Bottom of the lowest band, from local energies, in a body-centred orthorhombic lattice with space group I2₁2₁2₁

A particle in the infinite continuum has H = −∇² + V, where

V = 1.5 C₁ + C₂ − C₃
C₁ = sin x cos y
C₂ = sin y cos z
C₃ = cos x sin z

The coordinates are the phases bᵢ·r of the conventional cell's reciprocal basis, so ∇² = ∂x² + 0.75∂y² + 1.25∂z², with energies in units of ħ²b₁²/2m. Reciprocal vectors G = (h, j, l) have integer entries with h + j + l even, and |G|² = h² + 0.75j² + 1.25l². Bound the least energy E₀, which is measured from V's mean.

Bounds are rounded outwards (lower ones down, upper ones up). Percentages come from the printed numbers.

Term by term V ≥ −(1.5×1 + 1×1 + 1×1) = −3.5, and subdividing the cell proves V ≥ v = −1.84. To improve on E₀ ≥ −1.84, write H = (∇ + ∇S)†·(∇ + ∇S) + ε, with S real and periodic. Here ε = V + ∇²S − |∇S|² is the local energy of exp(−S). The first term is nonnegative and annihilates exp(−S), so min ε ≤ E₀ ≤ max ε (Barta).

Build S from C₁, C₂ and C₃. Each symmetrized wave C below has −∇²C = tC, so its coefficient in ∇Cᵢ·∇Cⱼ is that in CᵢCⱼ times (tᵢ + tⱼ − t)/2.

wave | t | size at most
C₁ | 1.75 | 1
C₂ | 2 | 1
C₃ | 2.25 | 1
C₄ = cos 2y | 3 | 1
C₅ = cos 2x | 4 | 1
C₆ = cos 2z | 5 | 1
C₇ = sin x sin 2y cos z | 5.25 | 1
C₈ = sin 2x cos y sin z | 6 | 1
C₉ = cos x sin y sin 2z | 6.75 | 1
C₁₀ = cos 2x cos 2y | 7 | 1
C₁₁ = cos 2y cos 2z | 8 | 1
C₁₂ = cos 2x cos 2z | 9 | 1

C₁² = 1/4 + (1/4) C₄ − (1/4) C₅ − (1/4) C₁₀, so |∇C₁|² = 7/16 + (1/16) C₄ + (1/16) C₅ + (7/16) C₁₀
C₁C₂ = (1/2) C₇, so ∇C₁·∇C₂ = −(3/8) C₇
C₁C₃ = (1/2) C₈, so ∇C₁·∇C₃ = −(1/2) C₈
C₂² = 1/4 − (1/4) C₄ + (1/4) C₆ − (1/4) C₁₁, so |∇C₂|² = 1/2 − (1/8) C₄ − (1/8) C₆ + (1/2) C₁₁
C₂C₃ = (1/2) C₉, so ∇C₂·∇C₃ = −(5/8) C₉
C₃² = 1/4 + (1/4) C₅ − (1/4) C₆ − (1/4) C₁₂, so |∇C₃|² = 9/16 + (1/16) C₅ + (1/16) C₆ + (9/16) C₁₂

For S = s₁C₁ + s₂C₂ + s₃C₃, ε has mean −0.4375 s₁² − 0.5 s₂² − 0.5625 s₃², and its terms include C₁ times 1.5 − 1.75 s₁, C₂ times 1 − 2 s₂ and C₃ times −1 − 2.25 s₃.

The coefficients 6/7, 0.5 and −4/9 would make ∇²S cancel V. Tuned for a term-by-term estimate, S = 0.57 C₁ + 0.41 C₂ − 0.44 C₃ gives
ε = −0.33509375 + 0.5025 C₁ + 0.18 C₂ − 0.01 C₃ + 0.00070625 C₄ − 0.03240625 C₅ + 0.0089125 C₆ + 0.175275 C₇ − 0.2508 C₈ − 0.2255 C₉ − 0.14214375 C₁₀ − 0.08405 C₁₁ − 0.1089 C₁₂.
The waves add up to at most 1.7212 in size, so E₀ ≥ −2.057, which is no better than v.

Tuned for the true minimum, S = 0.56 C₁ + 0.34 C₂ − 0.31 C₃ gives
ε = −0.24905625 + 0.52 C₁ + 0.32 C₂ − 0.3025 C₃ − 0.00515 C₄ − 0.02560625 C₅ + 0.00844375 C₆ + 0.1428 C₇ − 0.1736 C₈ − 0.13175 C₉ − 0.1372 C₁₀ − 0.0578 C₁₁ − 0.05405625 C₁₂.
Subdivision proves −0.701 ≤ ε ≤ 0.62 everywhere.

Since min ε is concave in S, it can be maximized numerically, and then proved by subdivision. The listed waves join S in order of their terms' sizes in the last ε above. The shortfall is measured from the upper end of −0.4758 ≤ E₀ ≤ −0.4757, which Ritz's method and a Schur complement give in 604 fully symmetric functions (the ground state is positive, so it has that symmetry).

waves in S | rounded coefficients of C₁, C₂, C₃ | E₀ ≥ | relative shortfall | time
C₁, C₂ and C₃ | 0.56, 0.34, −0.31 | −0.701 | 47% | 92 ms
+ C₇, C₈ | 0.55, 0.30, −0.30 | −0.690 | 45% | 0.7 s
+ C₉, C₁₀, C₁₁ | 0.70, 0.39, −0.35 | −0.579 | 22% | 1.5 s
+ C₄, C₅, C₆, C₁₂ | 0.72, 0.42, −0.38 | −0.520 | 9.3% | 0.5 s
+ 12 more from the previous row's ε | 0.75, 0.43, −0.39 | −0.500 | 5.1% | 0.9 s
+ 24 more from the previous row's ε | 0.76, 0.44, −0.40 | −0.488 | 2.6% | 2.2 s

Add one wave to C₁, C₂ and C₃ and optimize again, for six of the nine others. C₇ with a rounded coefficient of −0.033 gives E₀ ≥ −0.693 (removing 3.6% of the shortfall), C₈ with 0.017 gives −0.695 (2.7%), C₁₀ with −0.020 gives −0.607 (42%), C₁₁ with −0.0059 gives −0.662 (17%) and C₁₂ with −0.0063 gives −0.668 (15%). C₉ removes little or nothing.

Second-order perturbation theory gives −1.5²×(1/4)/1.75 − 1²×(1/4)/2 − 1²×(1/4)/2.25 ≈ −0.5575, which is provably too low, by about 17% of |E₀|.